¹⁵²Yb in the g7/2–d5/2–d3/2–h11/2–s1/2 shell model with a surface delta force

¹⁵²Yb is modelled as 20 protons outside an inert ¹³²Sn core, in the finite basis of the orbits 0g7/2, 1d5/2, 1d3/2, 0h11/2 and 2s1/2 at ε = 0, 1, 2.4, 2.8 and 3 MeV. They interact only through the surface delta force −4πA δ(Ω₁₂), with all radial integrals set to 1 and A = 0.12 MeV. Bound the ground-state energy E, the lowest of 1.2×10⁷ levels.

Bounds are rounded outwards (lower ones down, upper ones up). Gaps come from the printed numbers, and each set of other percentages is rounded to sum to 100%, counting any unlisted rest.

Some diagonal elements of the interaction V, in MeV:
d3/2–d3/2, J = 0, 2: −0.24, −0.05
d3/2–h11/2, J = 4…7: 0, −0.05, 0, −0.16
d3/2–s1/2, J = 1, 2: 0, −0.10
h11/2–h11/2, J = 0, 2, 4, 6, 8, 10: −0.72, −0.18, −0.09, −0.06, −0.04, −0.02
h11/2–s1/2, J = 5, 6: −0.13, 0
s1/2–s1/2, J = 0: −0.12
Between J = 0 pairs in g7/2, d5/2, d3/2, h11/2, s1/2, V ≈ [−0.48, −0.42, −0.34, −0.59, −0.24; −0.42, −0.36, −0.29, −0.51, −0.21; −0.34, −0.29, −0.24, −0.42, −0.17; −0.59, −0.51, −0.42, −0.72, −0.29; −0.24, −0.21, −0.17, −0.29, −0.12].

Average over all determinants of (g7/2)⁸ (d5/2)⁶ (d3/2)⁴ (h11/2)². Pair counts times means of the unrounded V are 28·(−0.0686) for g7/2–g7/2, 48·(−0.0600) for g7/2–d5/2, 32·(−0.0600) for g7/2–d3/2, 16·(−0.0600) for g7/2–h11/2, 15·(−0.0720) for d5/2–d5/2, 24·(−0.0600) for d5/2–d3/2, 12·(−0.0600) for d5/2–h11/2, 6·(−0.0800) for d3/2–d3/2, 8·(−0.0600) for d3/2–h11/2 and 1·(−0.0655) for h11/2–h11/2. With Σε = 21.2, this centroid gives E ≤ 9.26.

H is the sum over 190 pairs of V + (ε₁ + ε₂)/19, whose lowest eigenvalues are at least −1.747 (J = 0⁺), −0.812 (J = 2⁺), −0.429 (J = 4⁺), −0.181 (J = 6⁺), −0.141 (J = 3⁻) and −0.113 (J = 5⁻). So E ≥ 190·(−1.747) ≥ −331.93. By Yang's bound one pair state holds at most 20·14/(2·32) = 35/8 pairs, so filling the multiplets gives E ≥ (35/8)·(−1.747) + (175/8)·(−0.812) + (315/8)·(−0.429) + (455/8)·(−0.181) + (245/8)·(−0.141) + (295/8)·(−0.113) ≥ −61.08.

Minimizing ⟨H⟩ over two-body density matrices that obey necessary conditions gives a lower bound. Coupled to good angular momentum, the matrix has 160 entries. D, Q and G require ⟨O†O⟩ ≥ 0 for O = aa, a†a† and a†a, and T1 and T2 require ⟨O†O + OO†⟩ ≥ 0 for a†a†a† and a†a†a, in blocks labelled by the rank and parity of O. Where a row's optimum clearly violates a block not yet imposed, one is named.
conditions | blocks, largest size | E ≥ | gap | violated eigenvalue | time
D | 17, 9 | −331.912 | 17316% | G(1⁺): −14 | 60 ms
DQ | 34, 9 | −101.443 | 5551% | G(1⁺): −4.7 | 0.1 s
DG | 37, 14 | 6.585 | 37% | Q(0⁺): −0.39 | 0.2 s
DQG | 54, 14 | 7.057 | 12% | T2(3/2⁺): −0.10 | 0.3 s
+T1 | 81, 37 | 7.058 | 12% | T2(3/2⁺): −0.065 | 2 s
+T2 | 112, 118 | 7.206 | 4.8% | – | 21 s
From above, Hartree–Fock (0.3 s) gives 9.054 and seniority 0 (91 states, 0.1 s) gives 7.301. So 7.206 ≤ E ≤ 7.301 MeV, with the lower bound from the +T2 row, whose own certificate isn't printed. Gaps to that upper bound are shares of 1.959 MeV, the trial state's gain below the centroid, and include that state's own error.

In the trial state, the DQG certificate's squares make up its gap of 0.244 MeV (Q 71%, G 28%, D 1%). Of its 20 G blocks, these matter most. Listed, from unrounded values, are the lowest eigenvalue at the DQ optimum, the MeV lost if the block is dropped, its squares' value in the trial state, and the main transitions in its leading square.
block | eigenvalue | loss | value | transitions
(1⁺) | −4.67 | 0.80 | 0.001 | 43% d5/2→g7/2, 21% g7/2→g7/2, 18% g7/2→d5/2
(3⁺) | −4.47 | 0.32 | 0.002 | 35% g7/2→g7/2, 20% d3/2→g7/2, 19% d5/2→g7/2
(6⁻) | −4.57 | 0.094 | 0.01 | 28% s1/2→h11/2, 26% h11/2→d5/2, 17% h11/2→s1/2
(4⁻) | −4.29 | 0.072 | 0.01 | 42% h11/2→d3/2, 21% h11/2→g7/2, 20% h11/2→d5/2
(2⁻) | −3.45 | 0.060 | 0.01 | 97% h11/2→g7/2
(3⁻) | −3.76 | 0.052 | 0.02 | 64% h11/2→d5/2, 31% h11/2→g7/2
(5⁺) | −4.47 | 0.032 | <0.001 | 50% d3/2→g7/2, 31% g7/2→g7/2, 11% d5/2→g7/2
(2⁺) | −4.38 | 0.031 | 0.01 | 39% d5/2→g7/2, 20% d3/2→g7/2, 18% g7/2→d5/2

The orbits' occupations (uncertified), and the number of pairs in the fullest J = 0 state, with I the total spin:
optimum | g7/2 | d5/2 | d3/2 | h11/2 | s1/2 | pairs | ⟨I²⟩
DQ | 5.85 | 4.10 | 2.35 | 6.63 | 1.07 | 66.22 | −2492.4
DQG | 7.85 | 5.76 | 2.76 | 3.33 | 0.30 | 2.41 | 0.02
+T1 | 7.85 | 5.76 | 2.77 | 3.32 | 0.31 | 2.40 | 0.03
+T2 | 7.86 | 5.78 | 2.67 | 3.34 | 0.35 | 2.44 | 0.7
Hartree–Fock | 8.00 | 5.99 | 3.95 | 2.00 | 0.05 | 1.00 | 11.3
seniority 0 | 7.87 | 5.77 | 2.54 | 3.45 | 0.37 | 2.53 | 0

With ⟨H⟩ ≤ 7.31 added, the last rung proves that the lowest state has, on average, 7.68 to 7.98 nucleons in g7/2, 5.49 to 5.95 in d5/2, 1.89 to 3.36 in d3/2, 2.52 to 4.18 in h11/2 and 0.05 to 0.85 in s1/2. So d3/2 holds at least 0.64 fewer than the 4 of simple filling.